Frustrating spins 3/2 on a strip of 5 edge-sharing triangles

All 7 sites have spin s = 3/2. H = Σ J Sᵢ·Sⱼ over 11 bonds:
J = 1 on 1–2, 1–3, 2–4, 3–4, 4–5, 4–6, 5–7, 6–7
J = x on 2–3, 3–5, 5–6
As x rises from 0, bound the first point x* at which the ground state's total spin changes.

Bounds are rounded outwards (lower ones down, upper ones up), and the intercepts and slopes of the states' lines are rounded up. Percentages come from the printed bounds.

Write H = A + xB. For x ≤ 0, Lieb–Mattis applies to the sublattices {1,4,7} and {2,3,5,6}, of spins 3×3/2 = 9/2 and 4×3/2 = 6, so S = 3/2. Let E be the lowest energy with S = 3/2, and F that of the other 10 sectors. Certified diagonalization (0.2 s) gives, at x = 0:
S | multiplets | energy ≥ | slope ⟨B⟩ ≤
1/2 | 210 | −19.962 | 4.751
3/2 | 364 | −21.986 | 6.448
5/2 | 426 | −20.362 | 6.523
7/2 | 400 | −18.155 | 6.570
9/2 | 315 | −15.336 | 6.625
The 6 sectors left out have energy ≥ −11.914.

Split B into solvable pieces, with S(…) summing spins:
  0.5 S₃·S(2,5) ≥ −0.5×(3/2)×(3 + 1) = −3; likewise S₅·S(3,6)
  0.5 S₂·S₃ ≥ −0.5×(3/2)×(3/2 + 1) = −1.875; likewise S₅·S₆
Pairs in several pieces get their full J: 2×0.5 = 1 on 2–3, 3–5 (and pairs equivalent by symmetry). So B ≥ −2×3 − 2×1.875 = −9.75. By Weyl, F ≥ −20.362 − 9.75x while E's state at x = 0 gives E ≤ −21.985 + 6.448x, so x* ≥ 1.623/16.198 ≥ 0.100.

E and F are concave, so they lie above their chords and below their states' lines ⟨A⟩ + x⟨B⟩. The spin holds while one of E's lines is under F's chords, and has changed once one of F's lines is under E's chords. A coarse scan first finds the spin changed at x = 1, so start there.
x = 1: E ≥ −17.418 with line −14.609 − 2.808x, and F ≥ −18.369 (S = 1/2) with line −15.575 − 2.792x.
  −21.985 + 6.448x minus F's chord is −1.623 at 0 and 2.832 at 1, so x* ≥ 1×1.623/4.455 ≥ 0.36.
  −15.575 − 2.792x minus E's chord is 6.411 at 0 and −0.949 at 1, so x* ≤ 1×6.411/7.36 ≤ 0.88.
x = 0.5: E ≥ −18.838 with line −21.852 + 6.031x, and F ≥ −18.538 (S = 1/2) with line −19.248 + 1.423x.
  [0, 0.5] is safe: at worst, at 0.5, −18.836 < −18.538.
  −21.852 + 6.031x minus F's chord is −0.2985 at 0.5 and 2.548 at 1, so x* ≥ 0.5 + 0.5×0.2985/2.8465 ≥ 0.55.
  −19.248 + 1.423x minus E's chord is 0.3015 at 0.5 and −0.407 at 1, so x* ≤ 0.5 + 0.5×0.3015/0.7085 ≤ 0.72.
x = 0.6: E ≥ −18.246 with line −21.716 + 5.785x, and F ≥ −18.407 (S = 1/2) with line −19.126 + 1.201x.
  −21.716 + 5.785x minus F's chord is −0.2855 at 0.5 and 0.162 at 0.6, so x* ≥ 0.5 + 0.1×0.2855/0.4475 ≥ 0.5637.
  −19.126 + 1.201x minus E's chord is 0.3125 at 0.5 and −0.1594 at 0.6, so x* ≤ 0.5 + 0.1×0.3125/0.4719 ≤ 0.5663.
x = 0.565: E ≥ −18.4499 with line −21.7749 + 5.8852x, and F ≥ −18.4501 (S = 1/2) with line −19.1703 + 1.275x.
  −21.7749 + 5.8852x minus F's chord is −0.2943 at 0.5 and 0.000338 at 0.565, so x* ≥ 0.5 + 0.065×0.2943/0.294638 ≥ 0.5649.
  −19.1703 + 1.275x minus E's chord is 0.3052 at 0.5 and −0.000025 at 0.565, so x* ≤ 0.5 + 0.065×0.3052/0.305225 ≤ 0.5650.

So 0.5649 ≤ x* ≤ 0.5650. The width is 0.018% of the lower end, and Weyl's bound reached 18% of that end. To first order in x, S = 1/2 would cross at (−19.962 + 21.986)/(6.448 − 4.751) ≈ 1.19. Classical spins start to cant near 0.500. Further diagonalization finds a ground state with S = 1/2 at x = 0.567 and 1; S = 3/2 at x = 1.5 and 2; S = 5/2 at x = 3; S = 7/2 at x = 5; S = 3/2 at x = 10.